Bose–Hubbard model on the strained honeycomb lattice at fixed chemical potential: moment bootstrap

Each site of the infinite strained honeycomb lattice (zigzag chains, joined by vertical bonds) holds any number of bosons, n = b†b. A site has 2 zigzag bonds and 1 vertical bond.
H = −Σ_zigzag (b_i†b_j + h.c.) − ½ Σ_vertical (b_i†b_j + h.c.) + 5 Σ n_i(n_i − 1) − 10 Σ n_i.
Bound e, the lowest energy per site over all particle numbers.

Bounds and proved ranges are rounded outwards (lower ends down, upper ends up). Gaps come from the rounded bounds.

For a first lower bound, dropping (b_i − b_j)†(b_i − b_j) ≥ 0 from every bond leaves 5n(n − 1) − (25/2)n on each site. For n = 0, 1, 2, … this convex function starts 0, −25/2, −15, −15/2, 10, so e ≥ −15.

Trial states give the upper bounds −11.967 from a mean-field product with ⟨n⟩ = 1.63 and |⟨b⟩| = 1.04; −12.091 from a product of clusters of 4 sites.

The bootstrap works with the moments of a large periodic lattice's ground state, which stays a ground state when averaged over the space group, complex conjugation and the global phase. Let 1 be a neighbour of site 0 across a zigzag bond and 2 be a neighbour across a vertical bond, and average over the choices. Then
e = −10⟨n⟩ + 5⟨b†²b²⟩ − 2⟨b₀†b₁⟩ − ½⟨b₀†b₂⟩.
Minimizing this under constraints that the ground state obeys gives a lower bound. For any operators O, the matrix ⟨O†O′⟩ is positive (positivity), and ⟨[H, O]⟩ = 0 (stationarity). As no O can lower the energy, the matrix G(O, O′) = ½⟨O†[H, O′] + O′†[H, O]⟩ is positive too (stability). For example,
G(b, b) = 10⟨n⟩ − 10⟨b†²b²⟩ + 2⟨b₀†b₁⟩ + ½⟨b₀†b₂⟩
G(b†, b†) = −10 + 10⟨n⟩ + 10⟨b†²b²⟩ − 2⟨b₀†b₁⟩ − ½⟨b₀†b₂⟩
G(n, n) = 2⟨b₀†b₁⟩ + ½⟨b₀†b₂⟩
G(b², b²) = 10⟨b†²b²⟩ − 20⟨b†³b³⟩ + 4⟨b₀†²b₀b₁⟩ + ⟨b₀†²b₀b₂⟩
G(b†b², b†b²) = −20⟨b†³b³⟩ − 10⟨b†⁴b⁴⟩ + 4⟨b₀†²b₀b₁⟩ + ⟨b₀†²b₀b₂⟩ + 2⟨b₀†³b₀²b₁⟩ + ½⟨b₀†³b₀²b₂⟩
G(b†², b†²) = −20 + 80⟨n⟩ + 110⟨b†²b²⟩ + 20⟨b†³b³⟩ − 8⟨b₀†b₁⟩ − 2⟨b₀†b₂⟩ − 4⟨b₀†²b₀b₁⟩ − ⟨b₀†²b₀b₂⟩
G(b, b†b²) = −10⟨b†³b³⟩ + 2⟨b₀†²b₀b₁⟩ + ½⟨b₀†²b₀b₂⟩

The first rung is positivity for the operators 1, b₀², b₀³, and b, b† and n on site 0 and its 3 neighbours. Later rungs add stationarity and stability, which grow with the moments in use, and these groups of operators with their adjoints (not counting any that the first rung has):
hops (6 operators): b_i†b_j, n_j on bonds at site 0
far (30 operators): b within three steps
two-step (18 operators): b_i†b_k for two-step paths that contain site 0
cubics (32 operators): b_i, n_i b_i, n_i b_j, b_i†b_j² on the hops' bonds
pairs (13 operators): b_i², b_i b_j there
quartics (19 operators): b_i†²b_i², b_i†²b_i b_j, n_i n_j there
integers: ⟨O†(n₀ − m)(n₀ − m − 1)O′⟩ is positive, for m = 0…3 and O of degree 2 or less
Each dual certificate is checked in interval arithmetic. Its residual is controlled by a priori bounds ⟨b†ᵏbᵏ⟩ ≤ 2.3, 2.9, 2.4, 1.1, … for k = 1, 2, …, which follow from G(bᵏ, bᵏ) ≥ 0.

Each row keeps the earlier constraints. Where there was a choice, the first column shows the gap that each candidate would leave, and the best was taken. Gaps to −12.091 are relative to the size of the best trial state's hopping energy, which is 2.77.
gap if added | added | moments | largest matrix | e ≥ | gap | seconds (other candidates excluded)
– | first rung | 11 | 5 | −15.313 | 116% | 0.02
– | stationarity and stability | 21 | 5 | −15.313 | 116% | 0.02
hops 30%, far 116%, two-step 76%, cubics 44%, pairs 116%, quartics 76%, integers 105% | hops | 80 | 11 | −12.924 | 30% | 0.03
far 30%, two-step 25%, cubics 25%, pairs 26%, quartics 19%, integers 30% | quartics | 179 | 30 | −12.626 | 19% | 0.07
far 19%, two-step 16%, cubics 19%, pairs 19%, integers 16% | two-step | 269 | 48 | −12.521 | 16% | 0.1
far 15%, cubics 15%, pairs 16%, integers 13% | integers | 284 | 48 | −12.456 | 13% | 0.2
far 13%, cubics 12%, pairs 13% | cubics | 479 | 48 | −12.424 | 12% | 0.5
far 10%, pairs 12% | far | 881 | 48 | −12.370 | 10% | 1
– | pairs | 881 | 48 | −12.370 | 10% | 1
The last rung has 125 stationarity equations. Its gap is 24% without stability, 15% without quartics, 14% without hops, 13% without cubics, 13% without integers, 12% without far, 12% without two-step and still 10% without stationarity or without pairs.

Some optimal moments of the first and last rungs follow. They are uncertified, and quantities at an optimum use their unrounded values. Extremizing a moment on the last rung, with the energy held below the best trial state's, proves a range for it. A dash marks a first-rung moment that isn't in e.
moment | first rung | last rung | proved range
⟨n⟩ | 1.75 | 1.66 | 1.45 to 1.84
⟨b†²b²⟩ | 1.31 | 1.43 | 0.97 to 1.83
⟨b₀†b₁⟩ | 1.75 | 1.19 | 0.92 to 1.32
⟨b₀†b₂⟩ | 1.75 | 1.09 | 0.34 to 1.30
⟨n₀n₁⟩ | – | 2.66 | 1.99 to 3.28
⟨b†³b³⟩ | – | 0.30 | 0.09 to 0.52
At the last optimum, G(b, b†b²)² ≤ G(b, b) G(b†b², b†b²) reads 0.605² ≤ 5.20 × 2.15. The density is strictly between 1 and 2, which excludes a Mott insulator of integer filling. In all, −12.370 ≤ e ≤ −12.091. Fitted to the last rung's moments, the operator A ≈ b₀ + 1.22n₀b₀ − 1.26 Σ_zigzag b_j − 0.67 Σ_vertical b_j + 0.45n₀ Σ_zigzag b_j + 0.25n₀ Σ_vertical b_j − 0.32 Σ_zigzag n_j b_j − 0.26 Σ_vertical n_j b_j has ⟨A†A⟩ = 0.066 before rounding, against 1.7 for its first term alone, so its square is a nearly tight constraint.

With stationarity, stability, hops, quartics and two-step added, at other chemical potentials:
coefficient of Σ n | e ≥ | trial state's e | ⟨n⟩
−5 | −5.67 | −5.39 | 0.87 to 1.29
−15/2 | −8.69 | −8.37 | 1.08 to 1.60
−25/2 | −17.01 | −16.52 | 1.61 to 2.13
−15 | −22.08 | −21.58 | 1.87 to 2.38